A sum of squares for a compass model in a field on an infinite chain of period three

Each site has a spin ½ with Pauli matrices X, Y, Z, and a string is a product of these. H is the sum of h over all shifts of the site numbers by multiples of 3. Enclose the ground-state energy per cell, e₀, for
  h = −2X₁X₂ − Y₂Y₃ − 2Z₃Z₄ − Y₁ − Y₂ − 2Y₃

Bounds are rounded outwards (lower ones down, upper ones up). Unless stated otherwise, percentages come from the rounded numbers as printed.

Giving each term its own lowest eigenvalue, e₀ ≥ −9. The aim is to write the energy as a constant plus squares A†A, whose means cannot be negative. H is unchanged by shifts. Average the ground state over them, and write ≃ between operators that then have equal means. In A†A, two strings with real coefficients leave a cross term only if they commute, and a relative factor i reverses that. Take
  A₁ = 6 − Y₂Y₃ − 8Z₃Z₄ − 2X₄X₅ − Y₄ − 6iX₃Z₄
    A₁†A₁ = 142 − 12Y₂Y₃ − 96Z₃Z₄ − 24X₄X₅ − 12Y₄ + 4Y₂Y₃X₄X₅ + 2Y₂Y₃Y₄ + 12Y₂Z₃Z₄ − 96Y₃ + 24X₃Y₄X₅ − 12X₃X₄ ≃ 142 − 12Y₂Y₃ − 96Z₃Z₄ − 24X₁X₂ − 12Y₁ + 4Y₂Y₃X₄X₅ + 2Y₂Y₃Y₄ + 12Y₂Z₃Z₄ − 96Y₃ + 24X₃Y₄X₅ − 12X₃X₄
  A₂ = 6 − 6X₄X₅ − 3Y₄ + 2iX₃Z₄ + 4iX₄Z₅
    A₂†A₂ = 101 − 72X₄X₅ − 36Y₄ − 24X₃Y₄X₅ − 48Y₅ + 12X₃X₄ − 24Z₄Z₅ ≃ 101 − 72X₁X₂ − 36Y₁ − 24X₃Y₄X₅ − 48Y₂ + 12X₃X₄ − 24Z₁Z₂
  A₃ = 3Y₂ − 3Y₃ + 2iZ₁X₂ + iY₂X₃Z₄
    A₃†A₃ = 23 − 18Y₂Y₃ + 12Z₁Z₂ − 6Y₂Z₃Z₄
Let W = A₁†A₁ + A₂†A₂ + 2A₃†A₃, and compare it with the energy term by term:
operator | coefficient in W | in 48h
X₁X₂ | −24 − 72 = −96 | −96
Y₂Y₃ | −12 + 2·(−18) = −48 | −48
Z₃Z₄ | −96 | −96
Y₁ | −12 − 36 = −48 | −48
Y₂ | −48 | −48
Y₃ | −96 | −96
Y₂Y₃X₄X₅ | 4 | 0
Y₂Y₃Y₄ | 2 | 0
Y₂Z₃Z₄ | 12 + 2·(−6) = 0 | 0
X₃Y₄X₅ | 24 − 24 = 0 | 0
X₃X₄ | −12 + 12 = 0 | 0
Z₁Z₂ | −24 + 2·12 = 0 | 0
1 | 142 + 101 + 2·23 = 289 | 0
So 48h ≃ W − 289 − 4Y₂Y₃X₄X₅ − 2Y₂Y₃Y₄. As ⟨W⟩ ≥ 0 and no string's mean exceeds 1 in size, e₀ ≥ (−289 − 4 − 2)/48 = −295/48 ≥ −6.1459.

For an upper bound, take the state (unnormalized, with Z = 1 on ↑), repeated every three sites:
  2|↑↑↑⟩ + 3i|↑↑↓⟩ + 2i|↑↓↑⟩ − |↑↓↓⟩ + i|↓↑↑⟩ − 2|↓↑↓⟩ − 3|↓↓↑⟩ − 2i|↓↓↓⟩ on sites 3, 4 and 5, with ⟨Y₃⟩ = ⟨Y₅⟩ = 8/9, ⟨Y₄⟩ = 7/9, ⟨Z₃Z₄⟩ = ⟨X₄X₅⟩ = 4/9
A term's mean is the product of its parts' means in the blocks. This gives ⟨h⟩ = −2·(4/9) − (8/9)·(8/9) − 2·(4/9) − 7/9 − 8/9 − 2·(8/9) = −487/81 ≤ −6.0123.

Hence −6.1459 ≤ e₀ ≤ −6.0123, a gap of 2.2% of the trial energy's depth below the spectrum's mean (at 0). A ring of 12 sites gives −6.032 (uncertified). Of the unrounded lower bound's slack in that ring, in shares rounded to add up, the squares in turn hold 7%, 14%, 28%, and the leftover terms 51%.